13 + 4 unequal charges on the sphere S³ with the Coulomb repulsion 1/r

17 classical particles lie on the unit sphere in ℝ⁴: 13 of kind A with charge q = 1 and 4 of kind B with charge q = 10. A pair at chord distance r has the energy qq′ times 1/r. Enclose the lowest total energy E₀.

Bounds are rounded outwards (lower ones down, upper ones up). Unless stated otherwise, gaps come from the printed bounds.

With t = x·y = 1 − r²/2, two unit charges have f(t) = 1/(2 − 2t)^(1/2). The zonal polynomials of S³ are P₁ = t, P₂ = (4t² − 1)/3, P₃ = 2t³ − t, P₄ = (16t⁴ − 12t² + 1)/5, … By the addition theorem, Σ_ij z_i z_j P_k(t_ij) ≥ 0 for any weights z.

First take z = q. Then any h = Σ c_k P_k ≤ f with c₁, c₂, … ≥ 0 gives E₀ ≥ [2809c₀ − 413h(1)]/2, as Σq = 53 and Σq² = 413. That is the Delsarte–Yudin problem for M = 2809/413 ≈ 6.801 equal particles. If their low multipoles vanished, a particle's partners would have Σ t^j = M⟨t^j⟩ − 1, with the uniform average ⟨t^j⟩, that is −1, 0.7004, −1, … The best h of degree m touches f at the nodes t of their Gauss or Radau rule, with weights w, and proves 206.5 Σ w f. The table uses the unrounded t and w.
m | t (w) | f(t) | lower bound
1 | −0.172 (5.8) | 0.6531 | 782.3
2 | −1 (0.68), −0.062 (5.12) | 0.5000, 0.6860 | 795.7

A single h touches f at the same t for all pairs, whatever their charges. Instead give pairs of the kinds a and b their own h_ab = c_ab + Σ G_k[a, b] P_k ≤ f. If the matrices G_k are positive semidefinite, each multipole term T_k = ½ Σ_ij q_i q_j G_k[a_i, a_j] P_k(t_ij) is nonnegative, and E is a constant plus Σ_pairs qq′(f − h_ab) + Σ T_k. A certificate of degree 4, checked in interval arithmetic, is
h_AA = 0.80204 + 0.5421 P₁ + 0.3965 P₂ + 0.2582 P₃ + 0.1016 P₄
h_AB = 0.76525 + 0.4025 P₁ + 0.1734 P₂ + 0.0302 P₃ − 0.0119 P₄
h_BB = 0.72513 + 0.2989 P₁ + 0.0759 P₂ + 0.0036 P₃ + 0.0014 P₄
The G_k pass an exact positivity test, with determinants 2.7×10⁻⁵, 2.7×10⁻⁵, 1.7×10⁻⁵, 6.3×10⁻⁷. The constant is qq′c_ab for each pair, less ½q² Σ_k G_k[a, a] for each particle:
E₀ ≥ 78 × 0.80204 + 520 × 0.76525 + 600 × 0.72513 − 6.5 × 1.2984 − 200 × 0.3798 = 811.16752.

Semidefinite programs give the best certificates. The middle columns are the dual optimum's nearest shell with at least 0.05 partners, as t (partners), and are uncertified.
degree | A around A | A around B | B around B | lower bound | seconds
1 | 0.105 (12) | −0.075 (13) | −0.291 (3) | 786.4 | 0.08
2 | 0.398 (8.56) | 0.101 (11.44) | −0.316 (3) | 804.18 | 0.1
4 | 0.635 (5.25) | 0.161 (10.26) | −0.306 (2.97) | 811.21 | 0.2
5 | 0.677 (4.06) | 0.197 (9.64) | −0.318 (3) | 812.402 | 0.2
9 | 0.674 (3.64) | 0.211 (9.66) | −0.325 (2.96) | 812.559 | 0.5
16 | 0.675 (3.64) | 0.211 (9.66) | −0.325 (2.96) | 812.559 | 0.9

The best of 800 numerical descents has its nearest pairs in these ranges (up to four in a row).
pairs | t (partners) | energy of all such pairs
A around A | 0.72 to 0.57 (4.15), 0.36 to 0.35 (0.46), 0.26 (0.31), 0.11 to −0.01 (2) | 65.5605
A around B | 0.3 to 0.18 (8), 0.01 (0.5), −0.39 to −0.48 (3.5), −0.93 to −0.98 (1) | 376.5034
B around B | −0.25 to −0.3 (2.5), −0.39 (0.5) | 371.3272
So 812.559 ≤ E₀ ≤ 813.392. Relative to the correlation energy (the 203.5 saved over random positions), the gap is 8.7% with a single h of degree 2, and with matrices 13% at degree 1, 4.5% at 2, 1.1% at 4, 0.49% at 5, 0.41% at 9 and 0.41% at 16.

From unrounded values, the last gap comes from T₄ (23%), T₅ (21%), T₃ (17%), f − h on AB pairs (14%) and other terms, each no larger (25% in all). In the degree-16 certificate, the top eigenvectors of G₁, G₂, …, times the charges, weight a B 7.2, 4.16, 1.1, −1.14, −1.85, −0.65, 1.77 times as much as an A, against the charge ratio 10.